The first electron miniband of a nonpolar GaN/AlGaN superlattice with seven layers in 9.5 nm

At zero in-plane momentum, an electron's envelope u(z) has H = −(d/dz) p (d/dz) + V, with p = (38.1/m) meV nm² for a relative mass m. These model layers repeat without end:

layer | material | d (nm) | V (meV) | m
1 | Al0.5Ga0.5N | 1 | 850 | 0.26
2 | GaN | 2 | 0 | 0.2
3 | Al0.5Ga0.5N | 0.5 | 850 | 0.26
4 | GaN | 2 | 0 | 0.2
5 | Al0.1Ga0.9N | 0.5 | 160 | 0.21
6 | Al0.5Ga0.5N | 0.5 | 850 | 0.26
7 | GaN | 3 | 0 | 0.2

Enclose miniband 1 for all Bloch vectors, in meV.

All bounds are rounded outwards (lower ones down, upper ones up). Widths, gaps and percentages come from the printed bounds.

A free (Neumann) cut lets u jump, so it can only lower the levels. A hard (Dirichlet) one forces u = 0, and can only raise them. Neither leaves any dependence on the Bloch vector. Cutting all seven interfaces leaves boxes with levels V + p(jπ/d)², from j = 0 if free and j = 1 if hard. Here p ≈ 146.538, 190.50, 146.538, 190.50, 181.429, 146.538, 190.50 and pπ²/d² ≈ 1446.3, 470.04, 5785.1, 470.04, 7162.5, 5785.1, 208.91. Rounded outwards, the free levels start 0, 0 and the hard ones 209, 471.

Cutting through the middles of layers 1, 3 and 6 leaves three wells.

between layers | lowest free levels ≥ | lowest hard levels ≤
1 and 3 | 146.8 | 251.0
3 and 6 | 115.9 | 209.7
6 and 1 | 88.8, 368.0 | 134.5, 539.6

Sorted, these put miniband 1 in [88.8, 134.5] and miniband 2 above 115.9, which doesn't separate them.

Each level is certified by a count. A layer's solution with end values u and w gives ⟨H − E⟩ = a(u² + w²) − 2buw, where q = √(|E − V|/p), a = pq cot qd and b = pq/sin qd (hyperbolic if E < V). Adding these forms gives an exact Schur complement, a cyclic matrix in which neighbouring interfaces couple by −b (the last by +b if u is antiperiodic). So the levels below E number Σ ⌊qd/π⌋, over layers with E > V, plus that matrix's negative pivots (Wittrick–Williams).

By Floquet theory the bottom of miniband 1 is the first periodic level. At E = 102.9, with p and q unrounded in the later columns:

layer | E − V | q | qd | a | b
1 | −747.1 | 2.2579 | 2.258 | 338.1914 | 69.9611
2 | 102.9 | 0.7350 | 1.470 | 14.1733 | 140.7243
3 | −747.1 | 2.2579 | 1.129 | 408.1525 | 238.9761
4 | 102.9 | 0.7350 | 1.470 | 14.1733 | 140.7243
5 | −57.1 | 0.5610 | 0.281 | 372.3243 | 358.1421
6 | −747.1 | 2.2579 | 1.129 | 408.1525 | 238.9761
7 | 102.9 | 0.7350 | 2.205 | −102.9569 | 173.7889

From the interface before layer 1, the diagonal is 235.2345, 352.3647, 422.3258, 422.3258, 386.4976, 780.4768, 305.1956 and the corner entry −173.7889. These rounded entries have pivots 235, 332, 363, 265, 312, 369, 0.024, of the same signs as the exact ones, so the count is 0 + 0 = 0 and the bottom is above 102.9.

The top of miniband 1 is the first antiperiodic level. At E = 105.3:

layer | E − V | q | qd | a | b
1 | −744.7 | 2.2543 | 2.254 | 337.70 | 70.11
2 | 105.3 | 0.7435 | 1.487 | 11.90 | 142.13
3 | −744.7 | 2.2543 | 1.127 | 407.81 | 239.13
4 | 105.3 | 0.7435 | 1.487 | 11.90 | 142.13
5 | −54.7 | 0.5491 | 0.275 | 371.93 | 358.34
6 | −744.7 | 2.2543 | 1.127 | 407.81 | 239.13
7 | 105.3 | 0.7435 | 2.230 | −109.84 | 179.23

From the interface before layer 1, the diagonal is 227.86, 349.60, 419.71, 419.71, 383.83, 779.74, 297.97 and the corner entry 179.23. These rounded entries have pivots 228, 328, 358, 260, 306, 360, −0.55, of the same signs as the exact ones, so the count is 0 + 1 = 1 and the top is below 105.3.

Bisecting on the same count gives the levels for each choice of cut:

cut at | bottom ≥ | top ≤ | excess over the last row's width | time
every interface | 0 | 209 | 8794% | –
every barrier | 88.8 | 134.5 | 1845% | 0.2 s
middle of layer 1 only | 100.10 | 108.83 | 271% | 0.1 s on average
middle of layer 2 only | 102.76 | 105.26 | 6.4% | –
middle of layer 3 only | 101.67 | 106.22 | 94% | –
middle of layer 4 only | 97.9 | 109.1 | 377% | –
middle of layer 5 only | 80.3 | 113.5 | 1313% | –
middle of layer 6 only | 92.6 | 126.1 | 1326% | –
middle of layer 7 only | 99.2 | 137.0 | 1509% | –
no cut | 102.90 | 105.25 | – | 93 ms

The free cut in layer 6 loses about 10 at the bottom. Adding γu² just after it and subtracting γu² just before it changes nothing in the uncut crystal, but makes the bound 99.11 at γ = 64, 102.86 at γ = 130 and 21.37 at γ = 250 meV nm. These γ are chosen from the uncut crystal's edge state, as about half, once and twice its p(du/dz)/u ≈ 127 there.

With no cut, the bottom is also at most 102.91 and the top at least 105.24, so the width lies in [2.33, 2.35]. Miniband 2 starts in [140.71, 140.72], so the gap above lies in [35.46, 35.48].